Bounding H² instead of H: eight Majorana fermions with six couplings

The γᵢ are Hermitian, with γᵢγⱼ + γⱼγᵢ = 2δᵢⱼ, and act on 16 states, of both fermion parities. A string is a Hermitian product such as iγ₁γ₂, and squares to 1. Enclose the lowest eigenvalue E₀ of
  (a) H = −2iγ₁γ₇ + 2iγ₅γ₇ − 4γ₁γ₂γ₃γ₇ + 3γ₁γ₂γ₆γ₈ − 2γ₁γ₄γ₅γ₈ − 2γ₂γ₃γ₄γ₇
  (b) H = 2iγ₁γ₇ − iγ₅γ₇ − 4γ₁γ₂γ₃γ₇ − γ₁γ₂γ₆γ₈ + γ₁γ₄γ₅γ₈ − γ₂γ₃γ₄γ₇
  (c) H = −3iγ₁γ₇ − 3iγ₅γ₇ + 3γ₁γ₂γ₃γ₇ − γ₁γ₂γ₆γ₈ + 2γ₁γ₄γ₅γ₈ + γ₂γ₃γ₄γ₇

Bounds are rounded outwards (lower ones down, upper ones up). Percentages come from the rounded numbers as printed.

(a) A sum Σ aP of mutually anticommuting strings squares to Σ a², so it is at least −√(Σ a²). Splitting the terms into such groups,
  −2iγ₁γ₇ + 3γ₁γ₂γ₆γ₈ ≥ −√(4 + 9) = −√13
  −4γ₁γ₂γ₃γ₇ − 2γ₂γ₃γ₄γ₇ + 2iγ₅γ₇ − 2γ₁γ₄γ₅γ₈ ≥ −√(16 + 4 + 4 + 4) = −2√7
and E₀ ≥ −2√7 − √13 ≥ −8.8971.

In H², only commuting pairs leave cross terms:
  2(−2iγ₁γ₇)(−4γ₁γ₂γ₃γ₇) = −16iγ₂γ₃
  2(2iγ₅γ₇)(3γ₁γ₂γ₆γ₈) = −12iγ₁γ₂γ₅γ₆γ₇γ₈
  2(−4γ₁γ₂γ₃γ₇)(3γ₁γ₂γ₆γ₈) = −24γ₃γ₆γ₇γ₈
  2(3γ₁γ₂γ₆γ₈)(−2γ₁γ₄γ₅γ₈) = 12γ₂γ₄γ₅γ₆
So H² = 41 − 16iγ₂γ₃ − 12iγ₁γ₂γ₅γ₆γ₇γ₈ − 24γ₃γ₆γ₇γ₈ + 12γ₂γ₄γ₅γ₆.

Grouping again,
  −16iγ₂γ₃ + 12γ₂γ₄γ₅γ₆ − 24γ₃γ₆γ₇γ₈ − 12iγ₁γ₂γ₅γ₆γ₇γ₈ ≤ √(256 + 144 + 576 + 144) = 4√70
Thus H² ≤ 41 + 4√70 and E₀ ≥ −8.6294.

For an upper bound, start from the uniform mixture with iγ₂γ₃ = −1, iγ₁γ₇ = 1. With c = cos θ and s = sin θ, U = exp(iθG/2) has U†PU = cP + i·sPG if P anticommutes with G. Apply U in turn for
  G = γ₂γ₆γ₇γ₈, c₁ = 3/5, s₁ = −4/5
  G = γ₁γ₂γ₃γ₅, c₂ = 12/13, s₂ = −5/13
  G = iγ₂γ₃γ₄γ₅γ₇γ₈, c₃ = 12/13, s₃ = −5/13
  G = iγ₁γ₄, c₄ = 24/25, s₄ = 7/25
Only products of the fixed strings have nonzero means in the starting state, so ⟨iγ₁γ₇⟩ = c₁c₂c₃c₄ = 10368/21125, ⟨iγ₅γ₇⟩ = s₂ = −5/13, ⟨γ₁γ₂γ₃γ₇⟩ = c₂c₃c₄ = 3456/4225, ⟨γ₁γ₂γ₆γ₈⟩ = s₁c₄ = −96/125, ⟨γ₁γ₄γ₅γ₈⟩ = −c₂s₃ = 60/169, ⟨γ₂γ₃γ₄γ₇⟩ = c₂c₃s₄ = 1008/4225. This gives ⟨H⟩ = −2·(10368/21125) + 2·(−5/13) − 4·(3456/4225) + 3·(−96/125) − 2·(60/169) − 2·(1008/4225) ≤ −8.5139.

Hence −8.6294 ≤ E₀ ≤ −8.5139, a gap of 1.4% of the trial energy's depth below the spectrum's mean (at 0). Numerically (uncertified) E₀ ≈ −8.62939, so the upper bound has over 99% of the slack.

(b) Grouping the terms,
  2iγ₁γ₇ − γ₁γ₂γ₆γ₈ ≥ −√(4 + 1) = −√5
  −4γ₁γ₂γ₃γ₇ − γ₂γ₃γ₄γ₇ − iγ₅γ₇ + γ₁γ₄γ₅γ₈ ≥ −√(16 + 1 + 1 + 1) = −√19
and E₀ ≥ −√5 − √19 ≥ −6.5950.

The cross terms are
  2(2iγ₁γ₇)(−4γ₁γ₂γ₃γ₇) = 16iγ₂γ₃
  2(−iγ₅γ₇)(−γ₁γ₂γ₆γ₈) = −2iγ₁γ₂γ₅γ₆γ₇γ₈
  2(−4γ₁γ₂γ₃γ₇)(−γ₁γ₂γ₆γ₈) = 8γ₃γ₆γ₇γ₈
  2(−γ₁γ₂γ₆γ₈)(γ₁γ₄γ₅γ₈) = 2γ₂γ₄γ₅γ₆
So H² = 24 + 16iγ₂γ₃ − 2iγ₁γ₂γ₅γ₆γ₇γ₈ + 8γ₃γ₆γ₇γ₈ + 2γ₂γ₄γ₅γ₆.

Grouping again,
  16iγ₂γ₃ + 2γ₂γ₄γ₅γ₆ + 8γ₃γ₆γ₇γ₈ − 2iγ₁γ₂γ₅γ₆γ₇γ₈ ≤ √(256 + 4 + 64 + 4) = 2√82
Thus H² ≤ 24 + 2√82 and E₀ ≥ −6.4893.

For an upper bound, start from the uniform mixture with iγ₂γ₃ = 1, iγ₁γ₇ = −1. Apply U in turn for
  G = γ₂γ₆γ₇γ₈, c₁ = 15/17, s₁ = −8/17
  G = γ₁γ₂γ₃γ₅, c₂ = 40/41, s₂ = 9/41
  G = iγ₂γ₃γ₄γ₅γ₇γ₈, c₃ = 40/41, s₃ = 9/41
  G = iγ₁γ₄, c₄ = 40/41, s₄ = 9/41
Then ⟨iγ₁γ₇⟩ = −c₁c₂c₃c₄ = −960000/1171657, ⟨iγ₅γ₇⟩ = s₂ = 9/41, ⟨γ₁γ₂γ₃γ₇⟩ = c₂c₃c₄ = 64000/68921, ⟨γ₁γ₂γ₆γ₈⟩ = −s₁c₄ = 320/697, ⟨γ₁γ₄γ₅γ₈⟩ = −c₂s₃ = −360/1681, ⟨γ₂γ₃γ₄γ₇⟩ = c₂c₃s₄ = 14400/68921. This gives ⟨H⟩ = 2·(−960000/1171657) − 9/41 − 4·(64000/68921) − 320/697 − 360/1681 − 14400/68921 ≤ −6.4548.

Hence −6.4893 ≤ E₀ ≤ −6.4548, a gap of 0.53% of the trial energy's depth below the spectrum's mean (at 0). Numerically E₀ ≈ −6.48928, so the upper bound has over 99% of the slack.

(c) Grouping the terms,
  −3iγ₁γ₇ − γ₁γ₂γ₆γ₈ ≥ −√(9 + 1) = −√10
  3γ₁γ₂γ₃γ₇ + γ₂γ₃γ₄γ₇ − 3iγ₅γ₇ + 2γ₁γ₄γ₅γ₈ ≥ −√(9 + 1 + 9 + 4) = −√23
and E₀ ≥ −√10 − √23 ≥ −7.9582.

The cross terms are
  2(−3iγ₁γ₇)(3γ₁γ₂γ₃γ₇) = 18iγ₂γ₃
  2(−3iγ₅γ₇)(−γ₁γ₂γ₆γ₈) = −6iγ₁γ₂γ₅γ₆γ₇γ₈
  2(3γ₁γ₂γ₃γ₇)(−γ₁γ₂γ₆γ₈) = −6γ₃γ₆γ₇γ₈
  2(−γ₁γ₂γ₆γ₈)(2γ₁γ₄γ₅γ₈) = 4γ₂γ₄γ₅γ₆
So H² = 33 + 18iγ₂γ₃ − 6iγ₁γ₂γ₅γ₆γ₇γ₈ − 6γ₃γ₆γ₇γ₈ + 4γ₂γ₄γ₅γ₆.

Grouping again,
  18iγ₂γ₃ + 4γ₂γ₄γ₅γ₆ − 6γ₃γ₆γ₇γ₈ − 6iγ₁γ₂γ₅γ₆γ₇γ₈ ≤ √(324 + 16 + 36 + 36) = 2√103
Thus H² ≤ 33 + 2√103 and E₀ ≥ −7.3006.

For an upper bound, start from the uniform mixture with γ₁γ₂γ₃γ₇ = −1, γ₁γ₂γ₆γ₈ = 1. Apply U in turn for
  G = γ₂γ₆γ₇γ₈, c₁ = 3/5, s₁ = −4/5
  G = γ₁γ₂γ₃γ₅, c₂ = 15/17, s₂ = −8/17
  G = iγ₂γ₃γ₄γ₅γ₇γ₈, c₃ = 12/13, s₃ = −5/13
Then ⟨iγ₁γ₇⟩ = −s₁c₂c₃ = 144/221, ⟨iγ₅γ₇⟩ = −s₂ = 8/17, ⟨γ₁γ₂γ₃γ₇⟩ = −c₂c₃ = −180/221, ⟨γ₁γ₂γ₆γ₈⟩ = c₁ = 3/5, ⟨γ₁γ₄γ₅γ₈⟩ = c₂s₃ = −75/221, ⟨γ₂γ₃γ₄γ₇⟩ = 0. This gives ⟨H⟩ = −3·(144/221) − 3·(8/17) + 3·(−180/221) − 3/5 + 2·(−75/221) = −7833/1105 ≤ −7.0886.

Hence −7.3006 ≤ E₀ ≤ −7.0886, a gap of 3.0% of the trial energy's depth below the spectrum's mean (at 0). Numerically E₀ ≈ −7.3005, so the upper bound has over 99% of the slack.